Power iteration with two-sided bounds for hard-core bosons on a graph of six sites and 13 bonds

The bonds ⟨ij⟩ are 1–2, 1–3, 1–4, 1–5, 2–3, 2–4, 2–5, 3–4, 3–5, 3–6, 4–5, 4–6, 5–6. N bosons, at most one to a site, have H = Σ [V nᵢnⱼ − t(bᵢ†bⱼ + bⱼ†bᵢ)]. Enclose the lowest eigenvalue E₀ for
  (a) N = 2; t = 3 on 1–2 and 2 elsewhere; V = 2 on 3–6, 4–6, 5–6 and −2 elsewhere
  (b) N = 2; t = 1 on 3–4, 3–5, 3–6, 4–5, 4–6, 5–6 and 2 elsewhere; V = 3 on 3–6, 4–6, 5–6 and −1 elsewhere
  (c) N = 2; t = 1; V = 6
  (d) N = 2; t = 1; V = 2

Bounds are rounded outwards (lower ones down, upper ones up). Percentages come from the rounded numbers as printed.

(a) No off-diagonal element is positive, so by Perron–Frobenius some ground state is nonnegative and has every symmetry. Up to the site permutations (3 4 5), (1 2) and (3 4), the amplitudes (with their weights) are ψ₁ on 110000 (1), ψ₂ on 101000 (6), ψ₃ on 100001 (2), ψ₄ on 001100 (3), ψ₅ on 001001 (3). The weight w counts the configurations that share an amplitude. H is symmetric for the squared norm Σ wψ², and ⟨H⟩ = Σ wψ(Hψ)/Σ wψ². On the amplitudes, H acts as
  (Hψ)₁ = −2ψ₁ − 12ψ₂
  (Hψ)₂ = −2ψ₁ − 9ψ₂ − 2ψ₃ − 4ψ₄
  (Hψ)₃ = −6ψ₂ − 3ψ₃ − 6ψ₅
  (Hψ)₄ = −8ψ₂ − 6ψ₄ − 4ψ₅
  (Hψ)₅ = −4ψ₃ − 4ψ₄ − 2ψ₅

For any positive ψ, E₀ lies between the least and the greatest ratio Hψ/ψ (Collatz–Wielandt), taken entry by entry. A well-chosen constant minus H amplifies the ground state. Apply −1 − H repeatedly, removing common factors. Each row gives valid bounds, rounded outwards, with the first entry that sets each, and the best are kept:
ψ | Hψ | least ratio | greatest ratio
(1, 1, 1, 1, 1) | (−14, −17, −15, −18, −10) | −18.0000 (ψ₄) | −10.0000 (ψ₅)
(13, 16, 14, 17, 9) | (−218, −266, −192, −266, −142) | −16.7693 (ψ₁) | −13.7142 (ψ₃)
(205, 250, 178, 249, 133) | (−3410, −4012, −2832, −4026, −1974) | −16.6342 (ψ₁) | −14.8421 (ψ₅)
The last ψ has ⟨H⟩ = −11520290/719463 ≤ −16.0123.

Hence −16.6342 ≤ E₀ ≤ −16.0123, a gap of 4.4% of the trial energy's depth below the best unsymmetrized configuration (at −2). Numerically (uncertified) E₀ ≈ −16.0233, so the lower bound has 98% of the slack.

(b) Now
  (Hψ)₁ = −ψ₁ − 12ψ₂
  (Hψ)₂ = −2ψ₁ − 5ψ₂ − ψ₃ − 4ψ₄
  (Hψ)₃ = −3ψ₂ − 2ψ₃ − 6ψ₅
  (Hψ)₄ = −8ψ₂ − 3ψ₄ − 2ψ₅
  (Hψ)₅ = −4ψ₃ − 2ψ₄ + ψ₅

Apply 1 − H repeatedly:
ψ | Hψ | least ratio | greatest ratio
(1, 1, 1, 1, 1) | (−13, −12, −11, −13, −5) | −13.0000 (ψ₁) | −5.0000 (ψ₅)
(14, 13, 12, 14, 6) | (−170, −161, −99, −158, −70) | −12.3847 (ψ₂) | −8.2500 (ψ₃)
(184, 174, 111, 172, 76) | (−2272, −2037, −1200, −2060, −712) | −12.3479 (ψ₁) | −9.3684 (ψ₅)
The last ψ has ⟨H⟩ = (−418048 − 2126628 − 266400 − 1062960 − 162336)/(33856 + 181656 + 24642 + 88752 + 17328) ≤ −11.6579.

Hence −12.3479 ≤ E₀ ≤ −11.6579, a gap of 6.5% of the trial energy's depth below the best unsymmetrized configuration (at −1). Numerically E₀ ≈ −11.7081, so the lower bound has 93% of the slack.

(c) Now
  (Hψ)₁ = 6ψ₁ − 6ψ₂
  (Hψ)₂ = −ψ₁ + 3ψ₂ − ψ₃ − 2ψ₄
  (Hψ)₃ = −3ψ₂ − ψ₃ − 3ψ₅
  (Hψ)₄ = −4ψ₂ + 4ψ₄ − 2ψ₅
  (Hψ)₅ = −2ψ₃ − 2ψ₄ + 4ψ₅

Apply 5 − H repeatedly:
ψ | Hψ | least ratio | greatest ratio
(1, 1, 1, 1, 1) | (0, −1, −7, −2, 0) | −7.0000 (ψ₃) | 0.0000 (ψ₁)
(5, 6, 12, 7, 5) | (−6, −13, −45, −6, −18) | −3.7500 (ψ₃) | −0.8571 (ψ₄)
(31, 43, 105, 41, 43) | (−72, −89, −363, −94, −120) | −3.4572 (ψ₃) | −2.0697 (ψ₂)
(227, 304, 888, 299, 335) | (−462, −801, −2805, −690, −1034) | −3.1588 (ψ₃) | −2.0352 (ψ₁)
The last ψ has ⟨H⟩ = −8205678/2787991 ≤ −2.9432.

Hence −3.1588 ≤ E₀ ≤ −2.9432, a gap of 7.3% of the trial energy's depth below the best unsymmetrized configuration (at 0). Numerically E₀ ≈ −2.9690, so the lower bound has 88% of the slack.

(d) Now
  (Hψ)₁ = 2ψ₁ − 6ψ₂
  (Hψ)₂ = −ψ₁ − ψ₂ − ψ₃ − 2ψ₄
  (Hψ)₃ = −3ψ₂ − ψ₃ − 3ψ₅
  (Hψ)₄ = −4ψ₂ − 2ψ₅
  (Hψ)₅ = −2ψ₃ − 2ψ₄

Apply 3 − H repeatedly:
ψ | Hψ | least ratio | greatest ratio
(1, 1, 1, 1, 1) | (−4, −5, −7, −6, −4) | −7.0000 (ψ₃) | −4.0000 (ψ₁)
(7, 8, 10, 9, 7) | (−34, −43, −55, −46, −38) | −5.5000 (ψ₃) | −4.8571 (ψ₁)
(55, 67, 85, 73, 59) | (−292, −353, −463, −386, −316) | −5.4471 (ψ₃) | −5.2686 (ψ₂)
(457, 554, 718, 605, 493) | (−2410, −2939, −3859, −3202, −2646) | −5.3747 (ψ₃) | −5.2735 (ψ₁)
The last ψ has ⟨H⟩ = −26137194/4908615 ≤ −5.3247.

Hence −5.3747 ≤ E₀ ≤ −5.3247, a gap of 0.94% of the trial energy's depth below the best unsymmetrized configuration (at 0). Numerically E₀ ≈ −5.3251, so the lower bound has over 99% of the slack.